Quantum Max Cut on a graph with 14 vertices and 27 edges

On 14 qubits, hᵢⱼ = (1 − SWAPᵢⱼ)/2 projects on a singlet. Bound the top eigenvalue λ of Σ hᵢⱼ over the 27 edges 1–2, 1–8, 1–9, 2–3, 2–4, 2–7, 3–4, 3–6, 4–5, 4–9, 4–13, 5–6, 5–13, 6–7, 6–8, 7–8, 8–9, 8–13, 9–10, 9–11, 10–11, 10–14, 11–12, 11–14, 12–13, 12–14, 13–14.

Bounds are rounded outwards (lower ones down, upper ones up). Percentages come from the printed bounds, and the share of λ that the matching achieves is rounded down.

Any state's score bounds λ from below. A maximum cut, {1,4,6,7,10,11,13} | {2,3,5,8,9,12,14}, misses 2–3, 4–13, 6–7, 8–9, 10–11, 12–14, and scores 21/2 as a product state. Singlets on the matching 1–9, 2–7, 3–4, 5–13, 6–8, 10–14, 11–12 leave 1/4 on the other edges, and score 7 + 20/4 = 12.

From above, a star of d edges has Σh ≤ (d+1)/2, so the positive parts of 2⟨h⟩ − 1 form a fractional matching. Its dual, yᵢ + yⱼ ≥ 1 with y = 1/2 on every vertex, gives λ ≤ (27 + 7)/2 = 17.

Squares of Hermitian operators are nonnegative, and expand by h² = h and {hᵢⱼ, hᵢₖ} = (hᵢⱼ + hᵢₖ − hⱼₖ)/2. Images are under (1 5)(2 6)(3 7)(4 8)(9 13)(10 12)(11 14).
  (9 − 5(h₁,₂ + h₂,₇) − 2h₂,₃ − h₂,₄)² = 81 − 45(h₁,₂ + h₂,₇) − 21h₂,₃ − 11h₂,₄ − 5(h₁,₃ + h₃,₇) − 2.5(h₁,₄ + h₄,₇) − 12.5h₁,₇ − h₃,₄, weight 7, 2 images
  (9 − 4(h₁,₈ + h₇,₈ + h₈,₁₃) − 2(h₆,₈ + h₈,₉))² = 81 − 32(h₁,₈ + h₇,₈ + h₈,₁₃) − 18(h₆,₈ + h₈,₉) − 4(h₁,₆ + h₁,₉ + h₆,₇ + h₆,₁₃ + h₇,₉ + h₉,₁₃) − 8(h₁,₇ + h₁,₁₃ + h₇,₁₃) − 2h₆,₉, weight 5, 2 images
  (5 − 2(h₁,₉ + h₄,₉ + h₉,₁₀ + h₉,₁₁) − h₈,₉)² = 25 − 9(h₁,₉ + h₄,₉ + h₉,₁₀ + h₉,₁₁) − 5h₈,₉ − 2(h₁,₄ + h₁,₁₀ + h₁,₁₁ + h₄,₁₀ + h₄,₁₁ + h₁₀,₁₁) − (h₁,₈ + h₄,₈ + h₈,₁₀ + h₈,₁₁), weight 18, 2 images
  (6 − 3(h₉,₁₀ + h₁₀,₁₁) − 4h₁₀,₁₄)² = 36 − 16.5(h₉,₁₀ + h₁₀,₁₁) − 20h₁₀,₁₄ − 4.5h₉,₁₁ − 6(h₉,₁₄ + h₁₁,₁₄), weight 7, 2 images
  (2 − (h₉,₁₁ + h₁₀,₁₁ + h₁₁,₁₂ + h₁₁,₁₄))² = 4 − 1.5(h₉,₁₁ + h₁₀,₁₁ + h₁₁,₁₂ + h₁₁,₁₄) − 0.5(h₉,₁₀ + h₉,₁₂ + h₉,₁₄ + h₁₀,₁₂ + h₁₀,₁₄ + h₁₂,₁₄), weight 86, 2 images
  (3 − 2(h₁,₈ + h₁,₉ + h₈,₉))² = 9 − 6(h₁,₈ + h₁,₉ + h₈,₉), weight 24, 2 images
  (3 − 2(h₂,₃ + h₂,₄ + h₃,₄))² = 9 − 6(h₂,₃ + h₂,₄ + h₃,₄), weight 26, 2 images
The weighted sum is ≥ 0, with constant 2×7×81 + 2×5×81 + 2×18×25 + 2×7×36 + 2×86×4 + 2×24×9 + 2×26×9 = 4936. Dropping non-edges, each coefficient of −h should reach 323:
  1–2, 5–6: 7×45 = 315, short by 8 each
  1–8, 4–5: 5×32 + 18×1 + 24×6 = 322, short by 1 each
  1–9, 5–13: 5×4 + 18×9 + 24×6 = 326
  2–3, 6–7: 7×21 + 5×4 + 26×6 = 323
  2–4, 6–8: 7×11 + 5×18 + 26×6 = 323
  2–7, 3–6: 7×45 = 315, short by 8 each
  3–4, 7–8: 7×1 + 5×32 + 26×6 = 323
  4–9, 8–13: 5×32 + 18×9 = 322, short by 1 each
  4–13, 8–9: 5×18 + 18×5 + 24×6 = 324
  9–10, 12–13: 18×9 + 7×16.5 + 86×0.5 = 320.5, short by 2.5 each
  9–11, 13–14: 18×9 + 7×4.5 + 86×1.5 = 322.5, short by 0.5 each
  10–11, 12–14: 18×2 + 7×16.5 + 86×1.5 + 86×0.5 = 323.5
  10–14, 11–12: 7×20 + 86×0.5 + 86×1.5 = 312, short by 11 each
  11–14: 2×7×6 + 2×86×1.5 = 342
Since h ≤ 1, λ ≤ (4936 + 64)/323 < 15.4799.

Diagonalization certifies 13.9203 ≤ λ ≤ 13.9204. Measured from the lower end, the stars are 22% off and these squares 11%. At level k of a hierarchy, a semidefinite program finds the best sum of squares of degree-k polynomials in Paulis or swaps:
  Pauli level 1 (49 moments): λ ≤ 18.6355, 34% off
  swap level 1 (1582 moments, 1 s): λ ≤ 14.3386, 3.0% off
  Pauli level 2 (1582 moments, 2 s): λ ≤ 14.1019, 1.3% off

Uncertified ⟨h⟩ at swap level 1 (in brackets, the top eigenstate), for one edge of each symmetry class: 0.65 (0.63) on 1–2, 0.62 (0.70) on 1–8, 0.55 (0.48) on 1–9, 0.46 (0.36) on 2–3, 0.34 (0.33) on 2–4, 0.71 (0.77) on 2–7, 0.63 (0.63) on 3–4, 0.58 (0.54) on 4–9, 0.27 (0.16) on 4–13, 0.58 (0.65) on 9–10, 0.50 (0.53) on 9–11, 0.34 (0.17) on 10–11, 0.78 (0.76) on 10–14, 0.33 (0.49) on 11–14. The relaxation puts 4.051 on the 10 pairs within {9,10,11,12,14}, where a total spin ≥ 1/2 allows (5 − 1)(5 + 3)/8 = 4. That constraint with its symmetry images gives 14.3214, closing 4% of the gap.

By the printed squares alone, the matching achieves 12/15.4799 ≥ 77.5% of λ.